Delsarte–Yudin bounds for 18 particles on a circle with the soft-core repulsion 1/(1 + (r/1.2)³)

N = 18 classical particles lie on the unit circle in ℝ², and r is the chord between two. The energy E sums 1/(1 + (r/1.2)³) over all 153 pairs, and E₀ is its minimum. Particles may coincide.

Bounds, including those on the energy's second difference in N, are rounded outwards (lower ones down, upper ones up). Gaps and the slack on the trial come from the printed bounds, and shares of the slack are rounded so that they add up.

Write 1/(1 + (r/1.2)³) as f(t), with t = x·y = 1 − r²/2. For a pair at the angle θ put P_k(t) = cos kθ. By the addition theorem, each structure factor S_k = 1 + (1/9) Σ_pairs P_k(t) is a sum of squares. For h = Σ c_k P_k,
E = 162 c₀ − 9 h(1) + Σ_pairs (f − h) + 9 Σ_(k≥1) c_k S_k,
so E₀ ≥ 162 c₀ − 9 h(1) if h ≤ f and c₁, c₂, … ≥ 0. Numerically f = 0.495 + 0.413 P₁ + 0.109 P₂ + 0.00955 P₃ − 0.0101 P₄ − 0.00840 P₅ − 0.00439 P₆ + … The negative P₄ term rules out h = f.

Linear programs find h, and interval arithmetic proves h ≤ f. The dual optimum (uncertified) gives a particle w partners at each contact point t, and its first negative S_k shows the least degree worth trying next.
degree | t (w) with w ≥ 0.01 | f(t) | lower bound | next S_k ≤ −0.002 (k ≤ 30) | seconds
1 | −0.059 (17) | 0.359 | 54.9 | S₂ = −16 | 0.08
2 | −1 (5.6), 0.328 (10.1), 1 (1.3) | 0.178, 0.526, 1 | 68.43 | S₃ = −12 | 0.03
3 | −1 (4.5), 0 (9), 1 (3.5) | 0.178, 0.379, 1 | 69.412 | – | 0.06

The best of 300 descents puts the particles on 4 sites, to within r = 0.02: 2 sites holding 5 and 2 sites holding 4. Pairs of sites lie at t = −0.991 (×2), −0.131 (×1), −0.002 (×2), 0.135 (×1). Its S_k start 0.018, 0.0030, 0.86, 17, 0.44, 0.026. Its verified energy gives 69.412 ≤ E₀ ≤ 69.613. Random positions average 75.754, so the correlation energy (the amount that the upper bound saves) is 6.141. Relative to the correlation energy, the gap is 240% at degree 1, 19% at 2 and 3.3% at 3.

A short certificate is exactly
h = 0.48399 + 0.3967 P₁ + 0.1048 P₂ + 0.0145 P₃,
with h ≤ f proved on 21 subintervals. It has h(1) = 0.99999 against f(1) = 1, so E₀ ≥ 69.406. Its slack on the trial is 0.207. From unrounded values, the S_k supply 86.0% of that, including S₁ (30.4%) and S₃ (54.2%). The table shares out the rest, assigning the trial's pairs to the nearest local minimum of f − h.
t | P₁, P₂, P₃ | f | h | pairs | share of slack
−1 | −1, 1, −1 | 0.17763 | 0.17759 | 40 | 1.1%
0.001 | 0.001, −1, −0.003 | 0.37960 | 0.37954 | 81 | 12.7%
1 | 1, 1, 1 | 1.00000 | 0.99999 | 32 | 0.2%

The same h gives E₀ ≥ 0.241995N² − 0.499995N for every N.
N | lower | trial's sites × occupancy | upper
16 | 53.95080 | 4×4 | 53.95586
17 | 61.436 | 1×5 + 3×4 | 61.605
18 | 69.406 | 2×5 + 2×4 | 69.613
19 | 77.860 | 3×5 + 1×4 | 78.011
20 | 86.79810 | 4×5 | 86.80604
With the best bounds for 18, this puts E₀(19) − 2E₀(18) + E₀(17) between 0.07 and 0.80.

Must particles come close? If all pairs have r ≥ r₀, h ≤ f is only needed there, and degree 30 gives E ≥ 69.419 for r₀ = 0.02, E ≥ 69.452 for r₀ = 0.05 and E ≥ 69.747 for r₀ = 0.1. The last exceeds the upper bound, so every ground state has a pair with r < 0.1.